Lower bounds from smaller clusters, for charges (+3, −1, −1, −2) of masses (10, 1, 1, 1) in a plane

Four point charges move in a continuous plane, with H = Σ pᵢ²/2mᵢ + Σᵢ<ⱼ qᵢqⱼ/rᵢⱼ and ħ = 1. Particles 1 to 4 have charges +3, −1, −1, −2 and masses 10, 1, 1, 1. E is the bottom of the spectrum, at zero total momentum, with identical particles symmetric in space. Labels such as 12 name groups of particles. Bound E by splitting H.

Bounds are rounded outwards (lower ones down, upper ones up). Gaps, and percentages of them, come from the printed numbers.

If H is split into pieces, E is at least the sum of their ground energies. An attraction −g/r with kinetic energy νk²/2, where the momentum k is conjugate to the separation, has the ground energy −2g²/ν. An isolated pair has ν = 1/mᵢ + 1/mⱼ:
attracting pairs | g | ν | energy alone
12, 13 | 3 | 1.1 | −16.36
14 | 6 | 1.1 | −65.45

Drop the repulsions (23, 24, 34) and divide each particle's kinetic energy equally among its attractions. Rounded down, the pairs get ν₁₂ = ν₁₃ = ν₁₄ = 31/30, so E ≥ −2[2 × 9/(31/30) + 36/(31/30)] ≥ −104.52. Better, particle 1 gives all to 14. Then ν₁₂ = ν₁₃ = 1; ν₁₄ = 1.1, and E ≥ −2[2 × 9/1 + 36/1.1] ≥ −101.46.

At zero total momentum p₁ can be eliminated, and any combination Σcₙpₙ with cⱼ − cᵢ = 1 (and c₁ = 0) is conjugate to the separation of i and j. A semidefinite program picks
k₁₂ = p₂ + 0.043p₃ + 0.018p₄, ν₁₂ = 1.091
k₁₃ = 0.043p₂ + p₃ + 0.018p₄, ν₁₃ = 1.091
k₁₄ = 0.072p₂ + 0.072p₃ + p₄, ν₁₄ = 1.099
To three decimals, Σνk² is 1.099p₂² + 1.099p₃² + 1.1p₄² + 0.199p₂·p₃ + 0.199p₂·p₄ + 0.199p₃·p₄, and twice the kinetic energy is 1.1p₂² + 1.1p₃² + 1.1p₄² + 0.2p₂·p₃ + 0.2p₂·p₄ + 0.2p₃·p₄. Unrounded, the latter minus the former is positive semidefinite. So E ≥ −2[2 × 9/1.091 + 36/1.099] ≥ −98.52.

A triple can also keep part of a repulsion. Each takes a positive part of the kinetic form, which fixes its three ν (rounded here, with their shares of the isolated values; the rest of each is spent in triples that lack that pair). Its energy is at least inf (hφ)/φ for its Hamiltonian h and any φ > 0 (Barta). Here log φ is a polynomial of 255 terms in compactified distances, and Bernstein expansions verify the infimum. With optimized shares:
123: potential −0.81/r₁₂ − 0.81/r₁₃ + 1/r₂₃, with ν₁₂ = 0.4636 (42%), ν₁₃ = 0.4636 (42%), ν₂₃ = 0.7211 (36%). Its pair 12 alone would have −2.830, and the triple is above −2.868.
124 (and likewise 134): potential −2.19/r₁₂ − 3/r₁₄ + 2/r₂₄, with ν₁₂ = 0.6363 (58%), ν₁₄ = 0.5500 (50%), ν₂₄ = 0.9700 (49%). Its pair 14 alone would have −32.73, and the triple is above −33.446.
So E ≥ −2.868 − 2 × 33.446 ≥ −69.76.

From above, 200 correlated Gaussians give E ≤ −68.80, in ball arithmetic. Relative to that energy:
pieces | E ≥ | gap | seconds
pairs, equal shares | −104.52 | 52% | –
pairs, tuned shares | −101.46 | 47% | –
pairs, mixed momenta | −98.52 | 43% | 0.01
triples | −69.76 | 1.4% | 38
Thus −69.76 ≤ E ≤ −68.80, from the row for triples. Triples close 97% of the gap that pairs leave.

The rest is uncertified. The triples' own trial energies add up to −69.34, so up to about 44% of their gap comes from bounding them, and the rest from the splitting. With the repulsions dropped, the best triples would give about −98.4. In the Gaussian state the repulsion is 1.72 (23) and 14.0 (24, 34), or 53% of the pairs' gap of 29.72. Each triple's mean in that state exceeds its bound. The last column is the loss, relative to |E|, of the best splitting without that triple and its copies.
triple | mean | excess, over all copies | loss without it
123 | −2.605 | 0.263 | 3.1%
124 (×2) | −33.100 | 0.692 | 34%

The relaxations' optimal ⟨1/r⟩, beside the Gaussian state's:
pairs | coupling | pairs' optimum | triples' optimum | Gaussians
12, 13 | −3 | 11.0 | 4.4 | 4.17
14 | −6 | 21.8 | 21 | 21.4
23 | +1 | dropped | 1.4 | 1.72
24, 34 | +2 | dropped | 3.4 | 3.49